Ten strictly correlated electrons in a Gaussian cloud

In continuous three-dimensional space, ten electrons have a density ρ ∝ exp(−r²). Pairs at distance d repel with w = exp(−d/5)/d. V is the least mean repulsion of any plan, a joint distribution of the 10 positions with density ρ.

Bounds on V are rounded outwards (lower ones down, upper ones up), and percentages come from the printed numbers unless stated otherwise.

A first bound uses only ∫r²ρ = 10·1.5 = 15. As Σ_{i<j} d² = 10Σ|r_i|² − |Σr_i|², the mean d² of the 45 pairs is at most (2/9)·15 ≈ 3.33, and since w is falling and convex in d², V is at least 45 times w at that d²: V ≥ 17.1.

Upper bounds. The mean number N(r) within r is 1, 2, … at r = 0.541, 0.709, 0.844, 0.967, 1.09, 1.21, 1.35, 1.52, 1.77. Cut ρ into 2000 thin shells of equal weight, deal them into 200 equally likely configurations, optimize each one's angles and rotate it at random. Placing electrons at N(r) = t, 1 + t, 2 + t, … for 0 < t < 1 gives V ≤ 21.542, the zigzag t, 2 − t, 2 + t, 4 − t, 4 + t, … gives 21.474, and annealing the deal gives 21.458 (10 s).

Lower bounds. Suppose w ≥ g = u(r) + u(r′) + Σ_{l≤L} K_l(r, r′) P_l(cos θ) at all radii and mutual angles θ, where each kernel K_l is positive semidefinite. Summed over all pairs and self-pairs, its term is a sum of squared multipole moments, which average at least those of ρ (zero for l > 0). So V ≥ 9∫ρu + ½∬ρρK₀ − ½Σ∫ρK_l(r, r). A semidefinite program finds g in 18 radial splines, and interval arithmetic checks it everywhere, lowering it slightly where needed. Gaps to the best plan are relative to its repulsion:
L | unknowns | V ≥ | gap | time | g at r = r′ = 1.1
0 | 171 | 14.481 | 33% | 3 s | 0.293
1 | 342 | 20.241 | 5.7% | 5 s | 0.467 + 0.252 cos θ
2 | 513 | 21.200 | 1.2% | 10 s | 0.523 + 0.339 cos θ + 0.108 P₂
3 | 684 | 21.413 | 0.21% | 14 s | 0.555 + 0.395 cos θ + 0.174 P₂ + 0.048 P₃
4 | 855 | no gain | 0.21% | 17 s | 0.555 + 0.395 cos θ + 0.174 P₂ + 0.048 P₃
Terms of g under 0.0005 in size are left out.

So 21.413 ≤ V ≤ 21.458. What follows is uncertified. In the best plan, multipole fluctuations account for 15% of the unrounded gap (l = 1), 15% (l = 2) and 8% (l = 3). The rest is any other l, w − g on the plan's pairs, and discretization.

The bound's derivative approximates the Kantorovich potential v = δV/δρ; a trap −v would balance the repulsion. The last three columns are averages over the best plan, for an electron at r and for the count within r:
r | N(r) | ρ | v − v(2.2) | outward force | distance to nearest neighbour | count's variance
0.3 | 0.19 | 1.6 | 4.53 | 1.8 | 0.97 | 0.15
0.45 | 0.61 | 1.5 | 4.23 | 2.4 | 0.99 | 0.24
0.64 | 1.55 | 1.2 | 3.74 | 3.0 | 0.99 | 0.54
0.79 | 2.59 | 0.96 | 3.29 | 3.1 | 0.97 | 0.54
0.91 | 3.53 | 0.78 | 2.92 | 3.1 | 1.0 | 0.97
1 | 4.28 | 0.66 | 2.65 | 3.0 | 1.1 | 0.60
1.1 | 5.10 | 0.54 | 2.35 | 2.9 | 1.1 | 0.28
1.3 | 6.63 | 0.33 | 1.79 | 2.6 | 1.2 | 1.25
1.4 | 7.30 | 0.25 | 1.53 | 2.5 | 1.3 | 1.53
1.6 | 8.37 | 0.14 | 1.06 | 2.2 | 1.4 | 0.79
1.9 | 9.35 | 0.049 | 0.471 | 1.7 | 1.6 | 0.23
2.2 | 9.79 | 0.014 | 0 | 1.4 | 1.9 | 0.17

How closely the rounded series for g follow w at r = r′ = 1.1:
θ | w | L = 1 | L = 2 | L = 3
15° | 3.288 | 0.710 | 0.948 | 1.132
30° | 1.567 | 0.685 | 0.884 | 1.021
45° | 1.004 | 0.645 | 0.790 | 0.869
60° | 0.730 | 0.593 | 0.679 | 0.710
75° | 0.571 | 0.532 | 0.568 | 0.571
90° | 0.471 | 0.467 | 0.469 | 0.468
105° | 0.404 | 0.402 | 0.392 | 0.400
120° | 0.359 | 0.341 | 0.340 | 0.357
150° | 0.308 | 0.249 | 0.297 | 0.306
180° | 0.293 | 0.215 | 0.292 | 0.286

Each program's dual is a relaxed pair distribution. In any plan 10 + 2⟨Σ_{i<j} P_l(cos θ)⟩ is a mean square, but these distributions need to keep it nonnegative only for l ≤ L:
l | L = 1 | L = 2 | L = 3 | plan
1 | 0.3 | 0.1 | 0.02 | 0.1
2 | −31 | 1.5 | 1.4 | 0.9
3 | 24 | −19 | 0.9 | 0.1
4 | 35 | 44 | 5 | 2.0
5 | −5 | −0.4 | 29 | 25
6 | −5 | 23 | 7 | 17

Some of the plan's configurations, as radii and angles from the outermost, with their repulsion before rounding:
2.4 at 0°, 1.3 at 127°, 1.3 at 125°, 1.3 at 121°, 1.2 at 119°, 0.96 at 64°, 0.93 at 62°, 0.86 at 62°, 0.80 at 54°, 0.24 at 178°: repulsion 21.6
2.1 at 0°, 1.5 at 129°, 1.4 at 124°, 1.3 at 119°, 1.2 at 113°, 1.0 at 73°, 0.83 at 57°, 0.78 at 63°, 0.73 at 56°, 0.35 at 175°: repulsion 21.5
1.9 at 0°, 1.5 at 123°, 1.5 at 121°, 1.4 at 119°, 1.4 at 117°, 0.91 at 70°, 0.82 at 63°, 0.73 at 64°, 0.70 at 60°, 0.42 at 177°: repulsion 21.5
1.9 at 0°, 1.7 at 116°, 1.6 at 109°, 1.2 at 127°, 1.2 at 122°, 1.1 at 67°, 0.96 at 66°, 0.66 at 62°, 0.61 at 54°, 0.47 at 157°: repulsion 21.4
2.1 at 0°, 1.6 at 143°, 1.5 at 142°, 1.1 at 76°, 1.1 at 75°, 1.0 at 83°, 1.0 at 83°, 1.0 at 105°, 0.52 at 5°, 0.37 at 171°: repulsion 21.4